Choosing moments to bound the energy of an acyclic C₁₄H₁₆ non-Kekulé diradical in the Hubbard model

The molecule is C₁₄H₁₆, with the SMILES [CH2]C=C(C=C)C=CC=C(C=C)C([CH2])=C. Its 14 carbons, numbered in that order, have one π orbital each, and the 13 bonds are 1–2–3–4–5, 6–7–8–9–10–11, 12–13, 3–6, 9–12 and 12–14. The Hamiltonian is H = −t Σ hᵢⱼ + U Σ nᵢ↑nᵢ↓, where hᵢⱼ = Σσ (c†ᵢσ cⱼσ + h.c.) hops along a bond. Here t = 1 and U = 1.5, so energies are in units of t.

E₀ is the lowest energy of this finite lattice model with 14 π electrons. Which of nine families of constraints raise a lower bound on it most cheaply?

Bounds are rounded outwards (lower ones down, upper ones up). Unless stated otherwise, gaps and percentages come from the printed numbers.

The Hückel levels are ±2.151, ±1.981, ±1.352, ±1.150, ±1, ±0.544 and 0 (twice), so 14 free electrons leave an open shell, with two in the two orbitals at 0, at a total of −16.36. With the interaction, the best determinant found, with Sᶻ = 1, gives E₀ ≤ −11.4743, and a matrix-product state of bond dimension 200 gives E₀ ≤ −12.0110. Their difference, 0.5367, serves as the correlation energy.

A ground state makes the matrix ⟨A†B⟩ positive semidefinite for A, B in any list of operators, and has ⟨A†(Σnᵢ − 14)⟩ = 0, so the least ⟨H⟩ under these conditions is a lower bound. The first list has 1, cᵢσ, nᵢ, nᵢ↑nᵢ↓, cᵢ↑cᵢ↓, the spins Sᵢ and their adjoints. Averaging over spin rotations, particle–hole conjugation and the four permutations of the atoms that preserve H leaves 278 unknown moments, and the bound is −16.3575, which up to rounding is no better than dropping the interaction. No state has the optimal moments found. They make atom 12 empty, single and double with probabilities p₀ = 0.000, p₁ = 1.000 and p₂ = 0.000, for which Cauchy–Schwarz limits √(⟨h₉,₁₂⟩² + ⟨h₁₂,₁₃⟩² + ⟨h₁₂,₁₄⟩²) to √(8p₁)(√p₀ + √p₂) = 0.00, yet they have √(0.774² + 1.291² + 1.291²) = 1.98.

At atom 3 the equations of motion are
  [c₃↑, H] = −c₂↑ − c₄↑ − c₆↑ + 1.5n₃↓c₃↑,
  [n₃↓c₃↑, H] = 1.5n₃↓c₃↑ − (n₃↓c₂↑ − S⁻₃c₂↓ + c†₂↓c₃↑c₃↓) − (n₃↓c₄↑ − S⁻₃c₄↓ + c†₄↓c₃↑c₃↓) − (n₃↓c₆↑ − S⁻₃c₆↓ + c†₆↓c₃↑c₃↓).
They suggest some of these nine candidates, each taken together with adjoints, spin-rotated images and i ↔ j:
- Hubbard operators: nᵢ↓cᵢ↑ on the 14 atoms
- bond hops: c†ᵢσ cⱼσ′ on the 13 bonds
- spin-dressed electrons: Sᶻᵢcⱼ↑ + S⁻ᵢcⱼ↓ on the 13 bonds
- pair-dressed holes: c†ⱼ↓cᵢ↑cᵢ↓ on the 13 bonds
- spin-3/2 operators: S⁺ᵢcⱼ↓ on the 13 bonds
- exchange operators: Sᵢ·Sⱼ on the 13 bonds
- distant pair dressings: c†ₖ↓cᵢ↑cᵢ↓ on the 15 pairs i, k two bonds apart
- distant hops: c†ᵢσ cₖσ′ on the 15 pairs i, k two bonds apart
- four-site density matrices: ρ ⪰ 0 on the 19 connected sets of four

Each round tries every candidate left. The table gives the share of the remaining gap that it closes, and in brackets the moments that it adds. Of those that close at least 2% and a third of the round's largest share, the best per added moment is kept. A row ends when its family is kept, and too large means over 3500 moments. We stop after six rounds. Figures for sets whose bounds aren't printed use unrounded values.

candidate | round 1 | round 2 | round 3 | round 4 | round 5 | round 6
Hubbard operators | 87% (84)
bond hops | 81% (279) | 4% (279) | 8% (267) | 0% (267) | 2% (267) | 9% (221)
spin-dressed electrons | 0% (190) | 58% (275)
pair-dressed holes | 53% (170) | 10% (265) | 6% (433) | 3% (433) | 11% (578)
spin-3/2 operators | 0% (117) | 0% (107) | 14% (73)
exchange operators | 0% (144) | 0% (144) | 0% (144) | 0% (144) | 0% (144) | 0% (144)
distant pair dressings | 0% (237) | 9% (341) | 4% (530) | 5% (530)
distant hops | 0% (466) | 0% (444) | 8% (410) | 3% (410) | 5% (378) | 6% (366)
four-site density matrices | too large | too large | too large | too large | too large | too large

round | added | moments | largest block | seconds for the kept set | E₀ ≥ | gap/correlation energy
1 | Hubbard operators | 362 | 22 | 0.2 | −12.5835 | 107%
2 | spin-dressed electrons | 637 | 42 | 0.7 | −12.2487 | 44%
3 | spin-3/2 operators | 710 | 42 | 0.9 | −12.2149 | 38%
4 | distant pair dressings | 1240 | 64 | 2.9 | −12.2051 | 36%
5 | pair-dressed holes | 1818 | 84 | 6.4 | −12.1836 | 32%
6 | bond hops | 2039 | 84 | 9.7 | −12.1675 | 29%

The spin-dressed electrons work together with the Hubbard operators: they raise the bound by under 0.001 in round 1, but by 0.3348 in round 2. Once the Hubbard operators are in, the gain from bond hops falls from 3.536 to 0.021. Leaving one family out of the final set multiplies its gap by 1.87 (Hubbard operators), 2.2 (spin-dressed electrons), 1.01 (spin-3/2 operators), 1.19 (distant pair dressings), 1.21 (pair-dressed holes) and 1.10 (bond hops).

Here are some uncertified moments of the optima found, beside the symmetry-averaged trial state's. Spin correlations are left out where the energy needn't fix them yet.

moment | round 1 | round 2 | round 6 | trial state
⟨n₁↑n₁↓⟩ | 0.132 | 0.148 | 0.152 | 0.163
⟨n₂↑n₂↓⟩ | 0.175 | 0.180 | 0.183 | 0.188
⟨n₃↑n₃↓⟩ | 0.163 | 0.185 | 0.191 | 0.200
⟨n₆↑n₆↓⟩ | 0.159 | 0.176 | 0.185 | 0.194
⟨n₇↑n₇↓⟩ | 0.158 | 0.179 | 0.181 | 0.191
⟨h₁₂⟩ | 1.608 | 1.607 | 1.609 | 1.642
⟨h₂₃⟩ | 0.940 | 0.931 | 0.928 | 0.898
⟨h₃₆⟩ | 1.132 | 1.158 | 1.180 | 1.196
⟨h₆₇⟩ | 1.243 | 1.249 | 1.236 | 1.226
⟨h₇₈⟩ | 1.206 | 1.211 | 1.212 | 1.215
⟨S₁·S₂⟩ | – | −0.385 | −0.381 | −0.385
⟨S₂·S₃⟩ | – | −0.151 | −0.132 | −0.109
⟨S₃·S₆⟩ | – | −0.209 | −0.208 | −0.196
⟨S₆·S₇⟩ | – | −0.239 | −0.224 | −0.207

The mean occupations per one-electron orbital, each rounded on its own, are:

level | round 1 | round 2 | round 6 | trial state
−2.151 | 1.985 | 1.977 | 1.977 | 1.977
−1.981 | 1.983 | 1.975 | 1.976 | 1.974
−1.352 | 1.964 | 1.960 | 1.958 | 1.960
−1.150 | 1.951 | 1.949 | 1.948 | 1.949
−1.000 | 1.936 | 1.940 | 1.937 | 1.942
−0.544 | 1.823 | 1.875 | 1.901 | 1.914
0.000 | 1.000 | 1.000 | 1.000 | 1.000
0.544 | 0.177 | 0.124 | 0.099 | 0.086
1.000 | 0.064 | 0.060 | 0.063 | 0.058
1.150 | 0.049 | 0.051 | 0.052 | 0.051
1.352 | 0.036 | 0.040 | 0.042 | 0.040
1.981 | 0.017 | 0.025 | 0.024 | 0.026
2.151 | 0.015 | 0.023 | 0.023 | 0.023

With the multipliers checked in interval arithmetic, the families kept give −12.1675 ≤ E₀ ≤ −12.0110. For other values of U, here is the bracket with the first list and Hubbard operators, and the share of it that one more family closes. Families that would need 1800 moments or more in the original model are left out.

U | 1 | 2 | 4 | 8 | 16
E₀ ≤ | −13.318 | −10.843 | −7.430 | −4.257 | −2.219
E₀ ≥ | −13.689 | −11.610 | −8.701 | −5.566 | −3.100
bond hops | 1% | 6% | 10% | 8% | 5%
spin-dressed electrons | 60% | 57% | 54% | 55% | 58%
pair-dressed holes | 11% | 10% | 8% | 5% | 2%
spin-3/2 operators | 0% | 0% | 0% | 0% | 0%
exchange operators | 0% | 0% | 0% | 0% | 0%
distant pair dressings | 12% | 6% | 2% | 1% | 0.1%
distant hops | 0% | 0% | 0% | 0% | 0%